A ladder of bounds on the lowest ¹A₁′, ³E′ and ¹E′ levels of Be₄¹⁴⁺ (centred triangle, R = 0.8 bohr)

Two electrons move in the continuum around fixed nuclei: Be(2), Be(3) and Be(4) form an equilateral triangle, at a distance R from Be(1) at its centre, where R = 0.8. In atomic units Ĥ = h₁ + h₂ + 1/r₁₂, with h = −∇²/2 − 4/r_Be(1) − 4/r_Be(2) − 4/r_Be(3) − 4/r_Be(4). Energies omit the nuclear repulsion, 3·16/0.8 + 3·16/1.3856 ≈ 94.64. The point group is D3h, with Be(1) at (0, 0, 0), Be(2) at (0.80, 0, 0), Be(3) at (−0.40, 0.69, 0) and Be(4) at (−0.40, −0.69, 0). In each of the sectors ¹A₁′ (totally symmetric), ³E′ (transforming like x) and ¹E′, the levels are E₀ ≤ E₁ ≤ …, with each multiplet counted once. Enclose E₀.

Bounds are rounded outwards (lower ones and ρ down, upper ones up). Percentage gaps come from the printed numbers.

The simplest bound unites the centres. With the hydrogen-like g_A = −∇²/2 − 16/r_A, h = (1/4)g_Be(1) + (1/4)g_Be(2) + (1/4)g_Be(3) + (1/4)g_Be(4), so dropping the repulsion and filling each g's shells gives at least −256 for singlets (1s²) and −160 for triplets (1s 2s). The states of h below −9.1 are counted by the eigenvalues above 1 of its Birman–Schwinger kernel. Expanding that in 1540 Sturmians, with a bound on the rest, shows that eigenvalue number 13 is at most 0.971, so there are only 12: 3×a₁′ + 3×e′ + a₂″ + e″. Gaussian orbitals |i⟩ approximate those, and a₂″ + a₁′ + 2×e′ + e″ more allow for correlation. Bounds on their residuals prove h ≥ Σ eᵢ|i⟩⟨i| − 9.1(1 − P), where P projects on all 20. These are the main ones used below, with their radius about the centre of charge, their mean inverse distance from each kind of centre (which shows where they sit) and their e:

orbital | √⟨r²⟩ | ⟨1/r_Be(1)⟩ | ⟨1/r_Be(2)⟩ | e
1a₁′ | 0.465 | 3.76 | 1.34 | −23.284
1e′ | 0.816 | 1.40 | 1.87 | −18.854
2a₁′ | 0.828 | 2.13 | 1.82 | −17.095
2e′ | 0.88 | 1.42 | 1.21 | −12.352
3e′ | 1.3 | 1.14 | 0.96 | −9.443

¹A₁′ has 4·5/2 (a₁′⊗a₁′) + 5·6/2 (e′⊗e′) + 2·3/2 (a₂″⊗a₂″) + 2·3/2 (e″⊗e″) = 31 configurations. ³E′ has 4·5 (a₁′⊗e′) + 5·4/2 (e′⊗e′) + 2·2 (a₂″⊗e″) + 2·1/2 (e″⊗e″) = 35 configurations. ¹E′ has 4·5 (a₁′⊗e′) + 5·6/2 (e′⊗e′) + 2·2 (a₂″⊗e″) + 2·3/2 (e″⊗e″) = 42 configurations. Without repulsion a configuration has its bare energy, the sum of its e. A state with an electron outside P is only known to lie above −23.284 − 9.1 = −32.384, a ceiling on every bound from these orbitals. Bazley's projection restores part of the repulsion: by Cauchy–Schwarz, 1/r₁₂ is at least the operator that is (Q r₁₂ Q)⁻¹ on a set Q of configurations and 0 elsewhere, so that replacement lowers every level.

Alone in Q, a configuration is lifted by 1/⟨r₁₂⟩, which is less than its true ⟨1/r₁₂⟩, while the others stay at their bare energies. The lowest few are:

sector | configuration | bare | ⟨r₁₂⟩ | bare + 1/⟨r₁₂⟩ | ⟨1/r₁₂⟩
¹A₁′ | (1a₁′)² | −23.284 − 23.284 = −46.568 | 0.5889 | −44.87 | 2.33
¹A₁′ | 1a₁′ 2a₁′ | −23.284 − 17.095 = −40.379 | 0.8394 | −39.19 | 1.86
¹A₁′ | (1e′)² | −18.854 − 18.854 = −37.708 | 0.8124 | −36.48 | 2.00
¹A₁′ | (2a₁′)² | −17.095 − 17.095 = −34.190 | 1.057 | −33.24 | 1.43
³E′ | 1a₁′ 1e′ | −23.284 − 18.854 = −42.138 | 0.9618 | −41.10 | 1.18
³E′ | 1e′ 2a₁′ | −18.854 − 17.095 = −35.949 | 1.272 | −35.16 | 0.913
³E′ | 1a₁′ 2e′ | −23.284 − 12.352 = −35.636 | 0.9447 | −34.58 | 1.23
³E′ | 1a₁′ 3e′ | −23.284 − 9.443 = −32.727 | 1.259 | −31.93 | 0.979
¹E′ | 1a₁′ 1e′ | −23.284 − 18.854 = −42.138 | 0.7980 | −40.88 | 1.58
¹E′ | (1e′)² | −18.854 − 18.854 = −37.708 | 1.049 | −36.75 | 1.42
¹E′ | 1e′ 2a₁′ | −18.854 − 17.095 = −35.949 | 0.8375 | −34.75 | 1.86
¹E′ | 1a₁′ 2e′ | −23.284 − 12.352 = −35.636 | 0.9015 | −34.53 | 1.45

With Q made of all configurations of the lowest orbitals (7.9 s in all), each sector's first two levels are bounded as follows:

orbitals | size of Q in ¹A₁′ | E₀ ≥ | E₁ ≥ | size of Q in ³E′ | E₀ ≥ | E₁ ≥ | size of Q in ¹E′ | E₀ ≥ | E₁ ≥
1 | 1 | −44.871 | −40.379 | 0 | −42.138 | −35.949 | 0 | −42.138 | −37.708
3 | 2 | −44.829 | −40.379 | 1 | −41.099 | −35.949 | 2 | −40.842 | −36.698
4 | 4 | −44.706 | −38.966 | 2 | −41.064 | −35.636 | 3 | −40.828 | −36.645
5 | 5 | −44.697 | −38.965 | 2 | −41.064 | −35.636 | 3 | −40.828 | −36.645
8 | 10 | −44.666 | −38.955 | 7 | −41.048 | −35.120 | 9 | −40.806 | −36.614
12 | 14 | −44.652 | −38.949 | 13 | −41.023 | −35.091 | 17 | −40.759 | −36.594
14 | 20 | −44.590 | −38.841 | 17 | −41.021 | −35.085 | 21 | −40.758 | −36.593
20 | 31 | −44.569 | −38.825 | 35 | −41.006 | −35.065 | 42 | −40.731 | −36.576

For a normalized ψ of K symmetrized correlated Gaussians, λ = ⟨Ĥ⟩ is an upper bound and r = (Ĥ − λ)ψ is the residual. If λ < ρ ≤ E₁, then (Ĥ − E₀)(Ĥ − ρ) ≥ 0, which gives Temple's E₀ ≥ λ − ‖r‖²/(ρ − λ). Even with half its kinetic energy, h is certified to stay above −35. So with T the electrons' kinetic energy and any s > 0, Ĥ + c ≥ (T + s)/2 for c = 70 + s/2. Dividing the product by Ĥ + c discounts the residual's short wavelengths, and gives the weighted bound E₀ ≥ λ − μ(ρ + c)/(ρ − λ) for a certified μ ≥ 2⟨r|(T + s)⁻¹|r⟩. Both norms are rounded up far enough to cover the rounding of λ.

¹A₁′ has ρ = −38.83, s = 10 and c = 75:

K | λ | ‖r‖² | μ | Temple's bound | weighted bound | seconds
4 | −44.117 | 103 | 0.503 | −63.6 | −47.559 | 0.1
8 | −44.322 | 70.3 | 0.154 | −57.2 | −45.337 | 0.4
16 | −44.384 | 37.8 | 0.0387 | −51.19 | −44.637 | 0.8
32 | −44.3977 | 18.1 | 0.00531 | −47.65 | −44.4322 | 2.1
64 | −44.39955 | 7.47 | 0.000505 | −45.75 | −44.40283 | 7.4
128 | −44.399727 | 2.61 | 3.95×10⁻⁵ | −44.869 | −44.399984 | 30
256 | −44.3997400 | 1.12 | 5.56×10⁻⁶ | −44.601 | −44.3997762 | 120

In the last row ρ − λ = 5.5697400, so the weighted bound subtracts 5.56×10⁻⁶·36.17/5.5697400 ≤ 0.0000362.

³E′ has ρ = −35.07, s = 10 and c = 75:

K | λ | ‖r‖² | μ | Temple's bound | weighted bound | seconds
4 | −40.480 | 144 | 0.961 | −67.1 | −47.573 | 0.1
8 | −40.822 | 84.1 | 0.304 | −55.5 | −42.933 | 0.2
16 | −40.947 | 49.8 | 0.0635 | −49.43 | −41.379 | 0.6
32 | −40.9708 | 24.2 | 0.0103 | −45.08 | −41.0405 | 1.9
64 | −40.97463 | 10.1 | 0.00117 | −42.69 | −40.98255 | 6.9
128 | −40.975046 | 4.47 | 0.000121 | −41.733 | −40.975865 | 28
256 | −40.975084 | 1.56 | 1.94×10⁻⁵ | −41.240 | −40.975216 | 110

In the last row ρ − λ = 5.905084, so the weighted bound subtracts 1.94×10⁻⁵·39.93/5.905084 ≤ 0.000132.

¹E′ has ρ = −36.58, s = 10 and c = 75:

K | λ | ‖r‖² | μ | Temple's bound | weighted bound | seconds
4 | −40.167 | 139 | 0.813 | −79.0 | −48.875 | 0.1
8 | −40.498 | 96.9 | 0.297 | −65.3 | −43.411 | 0.2
16 | −40.610 | 54.9 | 0.0687 | −54.3 | −41.265 | 0.7
32 | −40.635 | 28.5 | 0.0126 | −47.67 | −40.755 | 1.8
64 | −40.6397 | 10.5 | 0.00153 | −43.23 | −40.6542 | 6.5
128 | −40.64024 | 4.71 | 0.000181 | −41.81 | −40.64196 | 26
256 | −40.640297 | 1.50 | 1.97×10⁻⁵ | −41.010 | −40.640484 | 110

In the last row ρ − λ = 4.060297, so the weighted bound subtracts 1.97×10⁻⁵·38.42/4.060297 ≤ 0.000187.

Here are the lower bounds together. In brackets is each one's gap to the best upper bound, relative to the ionization energy (the ion's ground energy, from a separate trial function, less this level's upper bound: −23.281 + 44.399 = 21.118 for ¹A₁′, −23.281 + 40.975 = 17.694 for ³E′, −23.281 + 40.640 = 17.359 for ¹E′).

method | ¹A₁′ | ³E′ | ¹E′
united centres | −256 (1002%) | −160 (673%) | −256 (1241%)
bare | −46.568 (10%) | −42.138 (6.6%) | −42.138 (8.6%)
Bazley, one configuration | −44.871 (2.2%) | −41.099 (0.70%) | −40.885 (1.4%)
Bazley, 20 orbitals | −44.569 (0.80%) | −41.006 (0.17%) | −40.731 (0.52%)
Temple | −44.601 (0.95%) | −41.240 (1.5%) | −41.010 (2.1%)
weighted | −44.3997762 (0.00017%) | −40.975216 (0.00075%) | −40.640484 (0.0011%)
E₀ ∈ | [−44.3997762, −44.3997400] | [−40.975216, −40.975084] | [−40.640484, −40.640297]

³E′ − ¹A₁′ is in [3.4245240, 3.4246922], and the first row whose bound on ³E′ proves that order is "bare". ¹E′ − ¹A₁′ is in [3.7592560, 3.7594792], and the first row whose bound on ¹E′ proves that order is "bare". Adding at least 94.641 for the centres puts ¹A₁′ above 50.241, at least 66.241 above separated ground-state Be³⁺ + Be³⁺ + Be⁴⁺ + Be⁴⁺ (−8 − 8 = −16). Adding at least 94.641 for the centres puts ³E′ above 53.665, at least 69.665 above separated ground-state Be³⁺ + Be³⁺ + Be⁴⁺ + Be⁴⁺. The lowest triplet is ³E′, as the same methods give ³A₁′ ≥ −39.219, ³A₂′ ≥ −36.884, ³A₂″ ≥ −35.653 and at least −32.581 in every other sector. The last trial functions have these means, which are not bounds (Σ runs over the electrons, and equivalent centres are averaged):

state | kinetic energy | r₁₂ | 1/r₁₂ | Σ1/r_Be(1) | Σ1/r_Be(2)
¹A₁′ | 14.168 | 0.667 | 2.009 | 6.861 | 2.761
³E′ | 16.660 | 0.991 | 1.138 | 5.012 | 3.227
¹E′ | 17.067 | 0.862 | 1.414 | 5.170 | 3.203